Frustrating spins 1/2 on a triangulated polyhedron with 10 vertices

All 10 sites have spin s = 1/2. H = Σ J Sᵢ·Sⱼ over 24 bonds:
J = 1 on 1–2, 1–5, 1–8, 2–3, 2–4, 2–9, 2–10, 3–5, 4–5, 5–6, 5–7, 6–8, 7–8, 8–9, 8–10
J = x on 2–5, 2–8, 3–4, 4–7, 4–10, 5–8, 6–7, 7–10, 9–10
As x rises from 0, bound the first point x* at which the ground state's total spin changes.

Bounds are rounded outwards (lower ones down, upper ones up), and the intercepts and slopes of the states' lines are rounded up. Percentages come from the printed bounds.

Write H = A + xB. For x ≤ 0, Lieb–Mattis applies to the sublattices {1,3,4,6,7,9,10} and {2,5,8}, of spins 7×1/2 = 7/2 and 3×1/2 = 3/2, so S = 2. Let E be the lowest energy with S = 2, and F that of the other 5 sectors. Certified diagonalization (<0.1 s) gives, at x = 0:
S | multiplets | energy ≥ | slope ⟨B⟩ ≤
0 | 42 | −3.446 | 0.637
1 | 90 | −4.297 | 1.275
2 | 75 | −5.159 | 2.080
3 | 35 | −2.877 | 2.146
4 | 9 | 0.131 | 2.251
5 | 1 | 3.749 | 2.251

Split B into solvable pieces, with S(…) summing spins:
  0.5 S(2,5,8)² ≥ 0.5×(1/2)×(3/2) = 0.375
  0.5 S₄·S(3,7) ≥ −0.5×(1/2)×(1 + 1) = −0.5; likewise S₄·S(3,10), S₇·S(4,6), S₇·S(6,10), S₁₀·S(4,9) and S₁₀·S(7,9)
Pairs in several pieces get their full J: 2×0.5 = 1 on 3–4, 4–7 (and pairs equivalent by symmetry). Subtract the squares' s(s+1) terms, 1.5×0.75 = 1.125. So B ≥ 0.375 − 6×0.5 − 1.125 = −3.75. By Weyl, F ≥ −4.297 − 3.75x while E's state at x = 0 gives E ≤ −5.158 + 2.08x, so x* ≥ 0.861/5.83 ≥ 0.147.

E and F are concave, so they lie above their chords and below their states' lines ⟨A⟩ + x⟨B⟩. The spin holds while one of E's lines is under F's chords, and has changed once one of F's lines is under E's chords. A coarse scan first finds the spin changed at x = 0.5, so start there.
x = 0.5: E ≥ −4.156 with line −5.105 + 1.901x, and F ≥ −4.224 (S = 1) with line −4.156 − 0.134x.
  −5.105 + 1.901x minus F's chord is −0.808 at 0 and 0.0695 at 0.5, so x* ≥ 0.5×0.808/0.8775 ≥ 0.4603.
  −4.156 − 0.134x minus E's chord is 1.003 at 0 and −0.067 at 0.5, so x* ≤ 0.5×1.003/1.07 ≤ 0.4687.
x = 0.465: E ≥ −4.222 with line −5.1155 + 1.9217x, and F ≥ −4.2189 (S = 1) with line −4.1625 − 0.1212x.
  [0, 0.465] is safe: at worst, at 0.465, −4.221 < −4.219.
  −5.1155 + 1.9217x minus F's chord is −0.0030095 at 0.465 and 0.06935 at 0.5, so x* ≥ 0.465 + 0.035×0.0030095/0.0723595 ≥ 0.4664.
  −4.1625 − 0.1212x minus E's chord is 0.003142 at 0.465 and −0.0671 at 0.5, so x* ≤ 0.465 + 0.035×0.003142/0.070242 ≤ 0.4666.

So 0.4664 ≤ x* ≤ 0.4666. The width is 0.043% of the lower end, and Weyl's bound reached 32% of that end. To first order in x, S = 1 would cross at (−4.297 + 5.159)/(2.08 − 1.275) ≈ 1.07. Classical spins start to cant near 0.428. Further diagonalization finds a ground state with S = 1 at x = 0.468, 0.5 and 1; S = 0 at x = 1.5, 2, 3, 5 and 10.